Free energy of a spin-1 Heisenberg cluster of six sites

Quantum spins a, b, c, d, e, f of size 1 have H = ΣJ S·S′ = a·e + b·e + c·e + e·f − 2 (a·f + b·c + b·d + c·d). With ħ and Boltzmann's constant 1, bound F = −T ln Z at T = 3.

Bounds are rounded outwards (lower ones down, upper ones up), and the gaps between them come from the printed numbers.

There are 3⁶ = 729 states. With X = S(S + 1) = 2, the means mₙ of Hⁿ over them are m₁ = 0, m₂ = ΣJ²XX′/3 = (4×2² + 4×4×2²)/3 = 80/3 and, with three triangles, aef, bcd and bce, m₃ = (2/3)ΣΠ(JX) − ΣJ³XX′/6 = (2/3)(−2×16 − 64) − (−112)/6 = −136/3. Exact integer traces give the next ones as 16064/9, −213560/27, 4718320/27, −33478984/27.

Adding angular momenta, e·(a + b + c + f) ≥ −5, −2 a·f ≥ −2, −2 c·(b + d) ≥ −4 and −2 b·d ≥ −2, so H ≥ −13. Likewise e·(a + b + c + f) ≤ 4, −2 a·f ≤ 4 and −2 (b·c + b·d + c·d) ≤ 6, so H ≤ 14.

Z/729 is the mean over the spectrum of φ(x) = exp(−(1/3)x), whose derivatives alternate in sign. A Gauss, Radau or Lobatto rule replaces the spectrum by a few weighted nodes with the same first K moments. It fixes none, one or both of those two ends as nodes, and the others are the roots of an orthogonal polynomial. By Hermite's remainder it overestimates Z if it has a node at −13, and otherwise underestimates it.
K = 2: Radau gives (80/587) φ(−13) + (507/587) φ(80/39) ≈ 10.38 + 0.44, so F ≥ −26.920.
   Radau gives (147/167) φ(−40/21) + (20/167) φ(14) ≈ 1.661 + 0.001, so F ≤ −21.299.
K = 3: Lobatto gives 0.09121 φ(−13) + 0.8523 φ(108/233) + 0.05648 φ(14) ≈ 6.950 + 0.730 + 0.001, so F ≥ −25.892.
   Gauss, from the roots of 30x² + 51x − 800, gives 0.41879 φ(−6.0835) + 0.5812 φ(4.383) ≈ 3.1818 + 0.1348, so F ≤ −23.371.
K = 4: Radau, from the roots of 10821x² − 25335x − 198856, gives 0.045785 φ(−13) + 0.535823 φ(−3.27315) + 0.4184 φ(5.614) ≈ 3.4887 + 1.5954 + 0.0644, so F ≥ −24.692.
   Radau, from the roots of 8691x² + 38322x − 186908, gives 0.30887 φ(−7.3395) + 0.6693 φ(2.930) + 0.02185 φ(14) ≈ 3.567 + 0.252 + 0.0002, so F ≤ −23.795.
K = 5: Lobatto, from the roots of 470211x² − 6697x − 9148184, gives 0.03628 φ(−13) + 0.44013 φ(−4.4037) + 0.5135 φ(4.418) + 0.01009 φ(14) ≈ 2.7645 + 1.9102 + 0.1178 + 0.0001, so F ≥ −24.477.
   Gauss, from the roots of x³ + 3.679x² − 60.68x − 52.76, gives 0.15121 φ(−9.488) + 0.56215 φ(−0.8367) + 0.28664 φ(6.646) ≈ 3.574 + 0.743 + 0.031, so F ≤ −24.184.
K = 6: Radau, from the roots of x³ − 2.03378x² − 47.3057x + 52.2135, gives 0.025275 φ(−13) + 0.25994 φ(−6.4919) + 0.51935 φ(1.0802) + 0.19543 φ(7.4455) ≈ 1.926 + 2.263 + 0.362 + 0.016, so F ≥ −24.332.
   Radau, from the roots of x³ + 6.683x² − 47.43x − 117.4, gives 0.11297 φ(−10.204) + 0.5022 φ(−2.061) + 0.3801 φ(5.582) + 0.004739 φ(14) ≈ 3.390 + 0.998 + 0.059 + 4×10⁻⁵, so F ≤ −24.251.

Twenty traces took 0.4 s. Gaps are relative to −T ln 729 − F, which is 4.53 at the last row's midpoint, and K = 11 is skipped.
K | F ≥ | F ≤ | gap
6 | −24.332 | −24.251 | 1.8%
7 | −24.314 | −24.294 | 0.44%
8 | −24.3041 | −24.2997 | 0.097%
9 | −24.30301 | −24.30221 | 0.018%
10 | −24.30259 | −24.30244 | 0.0033%
12 | −24.3025351 | −24.3025315 | 7.9×10⁻⁵%
For the lower bound at K = 6, the bond-by-bond floor −16 gives −24.389, and the floor −12.90 from a certified diagonalization gives −24.331.

The susceptibility has χT = tr M²e^(−H/T)/Z, with M = ΣSᶻ. The same rules bound that trace, on the spectrum weighted by M², and it is divided by the opposite bound on Z. The mean of M² over all states is ΣX/3 = 4, that of M²H is (2/9)ΣJXX′ = −32/9, and higher powers of H give 944/9, −3616/9, 596368/81, −12717344/243. With K = 12:
T | F ≥ | F ≤ | χT ≥ | χT ≤
12 | −80.254 | −80.253 | 4.283 | 4.284
6 | −41.893 | −41.892 | 4.522 | 4.523
3 | −24.303 | −24.302 | 4.841 | 4.842
3/2 | −17.310 | −17.308 | 5.262 | 5.271
3/4 | −14.80 | −14.74 | 5.64 | 6.20